Casimir inequalities for the spin-½ Heisenberg comb with two-spin teeth

Each cell n ∈ ℤ has spins aₙ, bₙ and cₙ of length ½ (ħ = 1), and

H = Σₙ [2 (aₙ·aₙ₊₁ + bₙ·cₙ) + aₙ·bₙ].

Bound the ground-state energy per cell, e, in exact rationals by adding angular momenta.

Bounds and percentage ranges are rounded outwards (lower ends down, upper ends up). The gap and percentages come from the printed bounds.

Averaged over n, let x = ⟨aₙ·aₙ₊₁⟩, y = ⟨aₙ·bₙ⟩ and z = ⟨bₙ·cₙ⟩, so that e = 2x + y + 2z. A block here is two groups of spins, with one coupling inside each and one between them. The pairs in a group of total length A add up to [A(A + 1) − Σs(s + 1)]/2, and groups of lengths A ≥ B have a scalar product in [−B(A + 1), AB]. A block's lowest level is a linear inequality on the means, and a linear program combines these.

Single bonds give x ≥ −3/4, y ≥ −3/4 and z ≥ −3/4, so e ≥ −3/2 − 3/4 − 3/2 = −15/4 = −3.75.

Blocks of three spins:
- a₂·(a₁ + a₃) ≥ −½×(1 + 1), so x ≥ −1/2 (the last optimum had −3/4).
- b₁·(a₁ + c₁) ≥ −½×(1 + 1), so y + z ≥ −1 (was −3/2).
Then e = 2x + (y + z) + z ≥ −1 − 1 − 3/4 = −11/4 = −2.75. An optimal point is x = −1/2, y = −1/4, z = −3/4. Such blocks of four, five or six gain nothing in x, y and z alone.

All two-group blocks of up to six among seven consecutive spins (ordered a₁, b₁, c₁, a₂, …), with 15 unknowns, stay at −11/4.

From above, take products of blocks in which two groups at full length are coupled to their least total spin. The projection theorem gives the moments, and a bond between blocks has their product. Periods of 1, 2 and 3 cells were searched.
- Single spins, repeated every two cells: point a₁, c₁, b₂ up and b₁, a₂, c₂ down. Then x = −1/4, y = −1/4 and z = −1/4, so e ≤ −5/4 = −1.25.
- Pairs, repeated every two cells: couple a₁ with a₂ to a singlet, so that ⟨a₁·a₂⟩ = −3/4; likewise b₁ with c₁; likewise b₂ with c₂. Then x = (−3/4 + 0)/2 = −3/8, y = 0 and z = −3/4, so e ≤ −9/4 = −2.25.
- Up to five spins: nothing lower was found.

Numerically, locally translation-invariant density matrices on 11 spins certify e ≥ −2.547 (0.9 s for the best cluster tried), and a matrix-product state of bond dimension 32 certifies e ≤ −2.440 (1 s). The gap between the rational bounds −11/4 and −9/4 is 0.500, about 20% of |e| ≈ 2.440. By the numerical bounds, the rational lower bound's own error is 40 to 62% of that gap.

The matrix-product state has x = −0.430, y = −0.115 and z = −0.732 (uncertified). Its excess over −11/4, which includes its own error, is the sum of each inequality's slack times its multiplier:

inequality | slack | multiplier | product
x ≥ −1/2 | 0.070 | 2 | 0.140
y + z ≥ −1 | 0.153 | 1 | 0.153
z ≥ −3/4 | 0.018 | 1 | 0.018

These products, from the rounded means, add up to 0.311.

With coupling J on the x and z bonds, e = Jx + y + Jz. Other blocks then matter too:
- a₁·(b₁ + a₂) ≥ −½×(1 + 1), so x + y ≥ −1.
- a₂·(a₁ + b₂ + a₃) ≥ −½×(3/2 + 1), so 2x + y ≥ −5/4.

J | optimal x, y, z | e ≥
0 to 2/3 | −1/4, −3/4, −1/4 | −3/4 − (1/2)J
2/3 to 4 | −1/2, −1/4, −3/4 | −1/4 − (5/4)J